Order of two Bloch levels at Γ in a hexagonal lattice with space group P6̄2c

A particle in the infinite continuum has H = −∇² + V, with

V = −0.2 C₁ − 0.1 C₂ − 0.1 C₃
C₁ = [sin x − sin y − sin(x − y)] sin z
C₂ = sin(2x − y) − sin(x − 2y) − sin(x + y)
C₃ = cos 2x + cos 2y + cos(2x − 2y)

The coordinates are the phases bᵢ·r of the cell's reciprocal basis, so ∇² = ∂x² + ∂x∂y + ∂y² + 1.5∂z², with energies in units of ħ²b₁²/2m. Reciprocal vectors G = (h, j, l) have integer entries, and |G|² = h² + hj + j² + 1.5l².

At Bloch vector k = (0, 0, 0), sector A is odd under (x, y, z) → (y, x, z + π) and (x − y, −y, −z). Sector B is even under (x − y, −y, z + π) and (y, x, −z). Bound their lowest levels, E_A and E_B, and Δ = E_B − E_A.

Bounds and percentage ranges are rounded outwards (lower limits down, upper ones up). Percentages, and bounds on Δ for this V, come from the printed numbers.

Term by term V ≥ −(0.2×3 + 0.1×3 + 0.1×3) = −1.2, and subdividing the cell proves V ≥ v = −0.494.

Sector A has symmetrized waves of kinetic energy 1, 1.5, 2.5, …, of which ten are needed.

function | kinetic energy t | mean square
f₁ = sin x − sin y − sin(x − y) | 1 | 3/2
f₂ = sin z | 1.5 | 1/2
f₃ = [cos x + cos y + cos(x − y)] sin z | 2.5 | 3/4
f₄ = [sin(2x − y) − sin(x − 2y) − sin(x + y)] sin z | 4.5 | 3/4
f₅ = [cos(2x − y) + cos(x − 2y) + cos(x + y)] sin z | 4.5 | 3/4
f₆ = [cos 2x + cos 2y + cos(2x − 2y)] sin z | 5.5 | 3/4
f₇ = cos(3x − 2y) − cos(3x − y) − cos(2x − 3y) + cos(2x + y) + cos(x − 3y) − cos(x + 2y) | 7 | 3
f₈ = sin(3x − 2y) − sin(3x − y) + sin(2x − 3y) − sin(2x + y) − sin(x − 3y) + sin(x + 2y) | 7 | 3
f₉ = [sin x − sin y − sin(x − y)] cos 2z | 7 | 3/4
f₁₀ = sin 3x − sin 3y − sin(3x − 3y) | 9 | 3/2

C₁f₁ = (3/2) f₂ − f₃ + f₅ − (1/2) f₆
C₂f₁ = (1/2) f₇
C₃f₁ = −(1/2) f₁ + (1/2) f₈ + (1/2) f₁₀
Vf₁ = 0.05 f₁ − 0.3 f₂ + 0.2 f₃ − 0.2 f₅ + 0.1 f₆ − 0.05 f₇ − 0.05 f₈ − 0.05 f₁₀
C₁f₂ = (1/2) f₁ − (1/2) f₉
C₂f₂ = f₄
C₃f₂ = f₆
Vf₂ = −0.1 f₁ − 0.1 f₄ − 0.1 f₆ + 0.1 f₉

So f₁ has energy θ = 1 + 0.05 = 1.05, and squared couplings (after normalization) w₂ = 0.3²/3 = 0.03, w₃ = 0.2²/2 = 0.02, w₅ = 0.2²/2 = 0.02, w₆ = 0.1²/2 = 0.005, w₇ = 0.05²×2 = 0.005, w₈ = 0.05²×2 = 0.005 and w₁₀ = 0.05² = 0.0025. Orthogonal to f₁ and f₂, H ≥ t + v ≥ 2.5 − 0.494 = 2.006. So E = 0.964 is a lower bound if the Schur complement of H − E on f₁ and f₂ is nonnegative. Each other function lowers that by at most the product of its couplings over t + v − E, which leaves 3/2 × [[a, b], [b, c]], with
a = 0.086 − 0.02/1.042 − 0.02/3.042 − 0.005/4.042 − 0.01/5.542 − 0.0025/7.542 ≥ 0.0568
c = 67/375 − 0.005/3.042 − 0.005/4.042 − 0.005/5.542 ≥ 0.1748
|b| = |−0.1 + 0.005/4.042| ≤ 0.0988
As a > 0 and ac ≥ b², E_A ≥ 0.964. From above, f₁ + u f₂ has energy (1.05 − 0.2 u + 0.5 u²)/(1 + (1/3) u²), and u = 0.59 gives E_A ≤ 0.992.

Sector B starts at t = 0, 1, 2.5, …, of which 13 are needed.

function | t | mean square
g₁ = 1 | 0 | 1
g₂ = cos x + cos y + cos(x − y) | 1 | 3/2
g₃ = [sin x − sin y − sin(x − y)] sin z | 2.5 | 3/4
g₄ = cos(2x − y) + cos(x − 2y) + cos(x + y) | 3 | 3/2
g₅ = sin(2x − y) − sin(x − 2y) − sin(x + y) | 3 | 3/2
g₆ = cos 2x + cos 2y + cos(2x − 2y) | 4 | 3/2
g₇ = cos 2z | 6 | 1/2
g₈ = [cos x + cos y + cos(x − y)] cos 2z | 7 | 3/4
g₉ = [sin(3x − 2y) − sin(3x − y) + sin(2x − 3y) − sin(2x + y) − sin(x − 3y) + sin(x + 2y)] sin z | 8.5 | 3/2
g₁₀ = [cos(3x − 2y) − cos(3x − y) − cos(2x − 3y) + cos(2x + y) + cos(x − 3y) − cos(x + 2y)] sin z | 8.5 | 3/2
g₁₁ = [cos(2x − y) + cos(x − 2y) + cos(x + y)] cos 2z | 9 | 3/4
g₁₂ = [cos 2x + cos 2y + cos(2x − 2y)] cos 2z | 10 | 3/4
g₁₃ = [sin 3x − sin 3y − sin(3x − 3y)] sin z | 10.5 | 3/4

C₁g₁ = g₃
C₂g₁ = g₅
C₃g₁ = g₆
Vg₁ = −0.2 g₃ − 0.1 g₅ − 0.1 g₆
C₁g₃ = (3/4) g₁ − (1/2) g₂ + (1/2) g₄ − (1/4) g₆ − (3/4) g₇ + (1/2) g₈ − (1/2) g₁₁ + (1/4) g₁₂
C₂g₃ = (1/2) g₁₀
C₃g₃ = −(1/2) g₃ + (1/2) g₉ + (1/2) g₁₃
Vg₃ = −0.15 g₁ + 0.1 g₂ + 0.05 g₃ − 0.1 g₄ + 0.05 g₆ + 0.15 g₇ − 0.1 g₈ − 0.05 g₉ − 0.05 g₁₀ + 0.1 g₁₁ − 0.05 g₁₂ − 0.05 g₁₃

Here θ = 0, and w₃ = 0.2²×(3/4) = 0.03, w₅ = 0.1²×(3/2) = 0.015 and w₆ = 0.1²×(3/2) = 0.015. Keeping g₁ and g₃, with E = −0.0218 below 1 − 0.494:
a = 0.0218 − 0.015/2.5278 − 0.015/3.5278 ≥ 0.01161
c = 1.92885 − 0.015/0.5278 − 0.015/2.5278 − 0.00375/3.5278 − 0.01125/5.5278 − 0.0075/6.5278 − 0.0075/8.0278 − 0.0075/8.5278 − 0.001875/9.5278 − 0.001875/10.0278 ≥ 1.88805
|b| = |−0.15 + 0.0075/3.5278| ≤ 0.14788
As a > 0 and ac ≥ b², E_B ≥ −0.0218. From above, g₁ + u g₃ has energy (−0.3 u + 1.9125 u²)/(1 + 0.75 u²), and u = 0.078 gives E_B ≤ −0.0117.

So far −1.0138 ≤ Δ ≤ −0.9757, which already puts B lower. Now let P project on a sector's n functions of least kinetic energy, listed above or not. Ritz's upper bound ignores the rest. Schur's lower bound keeps the couplings to them, but lowers V to −0.494 among them. Aronszajn's lowers W = V + 0.494 ≥ 0 to WP(PWP)⁻¹PW, and also bounds the second level, which Temple's inequality needs.

sector | n | Ritz (upper) | Schur | Aronszajn | Temple | (upper − best lower)/splitting | time
A | 1 | 1.05 | 0.84 | 0.87 | 0.47 | 18% | 7 ms
A | 3 | 0.9789 | 0.9706 | 0.9708 | 0.9231 | 0.82% | 4 ms
A | 7 | 0.9739 | 0.9715 | 0.9715 | 0.9503 | 0.24% | 5 ms
A | 19 | 0.9717109 | 0.9717081 | 0.9717081 | 0.9716509 | 0.00028% | 8 ms
B | 1 | 0.000 | −0.025 | −0.024 | −0.119 | 2.4% | 6 ms
B | 3 | −0.0118 | −0.0217 | −0.0215 | −0.0427 | 0.98% | 5 ms
B | 7 | −0.020273 | −0.020328 | −0.020327 | −0.020700 | 0.0054% | 7 ms
B | 16 | −0.0203175 | −0.0203239 | −0.0203239 | −0.0203892 | 0.00065% | 6 ms

Hence −0.9920348 ≤ Δ ≤ −0.9920256, and B is lower. Among all the levels at this k (uncertified), E_A is band 5 and E_B is band 1.

First-order perturbation theory gives Δ = −1.05. Second order gives 1.05 − 0.03/0.5 − 0.02/1.5 − 0.02/3.5 − 0.005/4.5 − 0.01/6 − 0.0025/8 ≈ 0.96786 for A, which is provably too low, by about 0.39% of |Δ|. For B it gives 0 − 0.03/2.5 − 0.015/3 − 0.015/4 ≈ −0.02075, which is provably too low, by 0.042% to 0.044% of |Δ|.

By Hellmann–Feynman, ⟨C⟩ is a level's slope in that term's amplitude. Every term has mean 0 in g₁. The means in the converged states are uncertified, and the last column is proved.

term | mean in f₁ | in state A | in state B | Δ without the term
C₁ | 0 | 0.69 | 0.12 | [−1.06, −1.05]
C₂ | 0 | 0.02 | 0.10 | [−0.989, −0.988]
C₃ | −1/2 | −0.43 | 0.07 | [−0.944, −0.943]